A donor with 49 nuclei, in a field

An electron spin 1/2 has H = 200 Sᶻ + Σ A S·I (model values, MHz) with 1 × ³¹P (I = 1/2, A = 12), 6 × ²⁹Si (I = 1/2, A = 5), 6 × ²⁹Si (I = 1/2, A = 4), 12 × ²⁹Si (I = 1/2, A = 3) and 24 × ²⁹Si (I = 1/2, A = 2). Bound the lowest energy E at M = Sᶻ + Σ Iᶻ = −10, 0 and 17.

Bounds are rounded outwards (lower ones down, upper ones up), and the pieces' minima and the coefficients in Hψ/ψ are rounded down. Gains and percentages come from the printed bounds.

A star of bonds has no sign problem, so by Perron–Frobenius each group's total spin K is maximal in the lowest state, K = (1/2, 3, 3, 6, 12). Give each a piece A S·K + βSᶻ − μm, with m = Sᶻ + Kᶻ. These sum to H − μM if Σβ = 200 + 4μ, and then E ≥ μM + the sum of their minima. Their lower Breit–Rabi levels are −A/4 − μm − ½√(A²(K+½)² + 2Aβm + β²), or AK/2 ± β/2 − μm in the stretched states m = ±(K+½). With μ = 0, β = (58, 47, 37, 34, 24) gives E ≥ −32.615 − 31.624 − 25.006 − 26.530 − 24.506 = −140.281 at every M.

Barta's bound is E ≥ min Hψ/ψ for any ψ > 0, with the off-diagonal elements made negative. View a group as 2K qubits with n up, and take ψ = Π zⁿ. To the diagonal energy, flip-flops add −Σ|A|z(2K − n)/2 with the electron up, and −Σ|A|n/(2z) with it down.

M = −10. The basis state Sᶻ = −1/2, Kᶻ = (1/2, 3, 3, −4, −12) gives E ≤ −(200 + 12×1/2 + 5×3 + 4×3 − 3×4 − 2×12)/2 = −98.5. With μ = −1.68 the minima are:
  A = 12, β = 31, at m = 0: −3 − ½√(12² + 31²) ≥ −19.621
  A = 5, β = 26, at m = 3/2: −1.25 + 2.52 − ½√(17.5² + 390 + 26²) ≥ −17.252
  A = 4, β = 33, at m = 1/2: −1 + 0.84 − ½√(14² + 132 + 33²) ≥ −18.982
  A = 3, β = 54, at m = −5/2: −0.75 − 4.2 − ½√(19.5² − 810 + 54²) ≥ −29.882
  A = 2, β = 49.28, at m = −23/2: −0.5 − 19.32 − ½√(25² − 2266.88 + 49.28²) ≥ −33.844
So E ≥ −19.621 − 17.252 − 18.982 − 29.882 − 33.844 + 16.8 = −102.781. With z = (4.4, 4.4, 4.4, 1.7, 0.72), Hψ/ψ is at least:
  electron up, Σn = 14: −130.58 + 32.4n₁ + 13.5n₂ + 10.8n₃ + 4.05n₄ + 1.72n₅, least at (0, 0, 0, 0, 14): −106.5
  electron down, Σn = 15: −62.5 − 7.364n₁ − 3.069n₂ − 2.455n₃ − 2.383n₄ − 2.389n₅, least at (1, 6, 6, 0, 2): −107.786
So E ≥ −107.786 by Barta. Diagonalizing 1745 states certifies [−99.952, −99.951], with ⟨Kᶻ⟩ ≈ (0.48, 2.51, 1.87, −2.95, −11.41).

M = 0. The basis state Sᶻ = −1/2, Kᶻ = (1/2, 3, 3, 6, −12) gives E ≤ −(200 + 12×1/2 + 5×3 + 4×3 + 3×6 − 2×12)/2 = −113.5. With μ = −1.27 the minima are:
  A = 12, β = 35, at m = 0: −3 − ½√(12² + 35²) ≥ −21.500
  A = 5, β = 23, at m = 5/2: −1.25 + 3.175 − ½√(17.5² + 575 + 23²) ≥ −16.852
  A = 4, β = 18, at m = 3/2: −1 + 1.905 − ½√(14² + 216 + 18²) ≥ −12.660
  A = 3, β = 48.92, at m = 3/2: −0.75 + 1.905 − ½√(19.5² + 440.28 + 48.92²) ≥ −27.190
  A = 2, β = 70, at m = −17/2: −0.5 − 10.795 − ½√(25² − 2380 + 70²) ≥ −39.336
So E ≥ −21.500 − 16.852 − 12.660 − 27.190 − 39.336 = −117.538. With z = (4.16, 4.16, 4.16, 4.16, 1.16), Hψ/ψ is at least:
  electron up, Σn = 24: −177.5 + 30.96n₁ + 12.9n₂ + 10.32n₃ + 7.74n₄ + 2.16n₅, least at (0, 0, 0, 0, 24): −125.66
  electron down, Σn = 25: −62.5 − 7.443n₁ − 3.101n₂ − 2.481n₃ − 1.861n₄ − 1.863n₅, least at (1, 6, 6, 0, 12): −125.791
So E ≥ −125.791 by Barta. Diagonalizing 2546 states certifies [−114.270, −114.269], with ⟨Kᶻ⟩ ≈ (0.49, 2.88, 2.80, 4.80, −10.48).

M = 17. The basis state Sᶻ = −1/2, Kᶻ = (1/2, 3, 3, 6, 5) gives E ≤ −(200 + 12×1/2 + 5×3 + 4×3 + 3×6 + 2×5)/2 = −130.5. With μ = −0.85 the minima are:
  A = 12, β = 43, at m = 0: −3 − ½√(12² + 43²) ≥ −25.322
  A = 5, β = 32, at m = 5/2: −1.25 + 2.125 − ½√(17.5² + 800 + 32²) ≥ −22.203
  A = 4, β = 25, at m = 5/2: −1 + 2.125 − ½√(14² + 500 + 25²) ≥ −17.048
  A = 3, β = 22.6, at m = 11/2: −0.75 + 4.675 − ½√(19.5² + 745.8 + 22.6²) ≥ −16.304
  A = 2, β = 74, at m = 9/2: −0.5 + 3.825 − ½√(25² + 1332 + 74²) ≥ −39.783
So E ≥ −25.322 − 22.203 − 17.048 − 16.304 − 39.783 − 14.45 = −135.11. With z = (7.627, 11.6, 14.76, 20.01, 30.51), Hψ/ψ is at least:
  electron up, Σn = 41: −1426.802 + 51.762n₁ + 31.5n₂ + 31.52n₃ + 31.515n₄ + 31.51n₅, least at (0, 6, 0, 11, 24): −134.897
  electron down, Σn = 42: −62.5 − 6.787n₁ − 2.716n₂ − 2.136n₃ − 1.575n₄ − 1.033n₅, least at (1, 6, 6, 12, 17): −134.86
So E ≥ −134.897 by Barta. Diagonalizing 477 states certifies [−131.7886, −131.7885], with ⟨Kᶻ⟩ ≈ (0.49, 2.94, 2.91, 5.67, 5.48).

Each bound's distance from the upper end of E's enclosure, relative to that end's gain below the basis state. The last two bounds optimize a log ψ that is quadratic in the n's:
M | gain | pieces | Barta | quadratic, lower | quadratic, upper
−10 | 1.451 | 195% | 540% | −100.47 (36%) | −99.937 (0.96%)
0 | 0.769 | 425% | 1498% | −115.010 (96.4%) | −114.244 (3.3%)
17 | 1.2885 | 258% | 241% | −132.26 (37%) | −131.7825 (0.47%)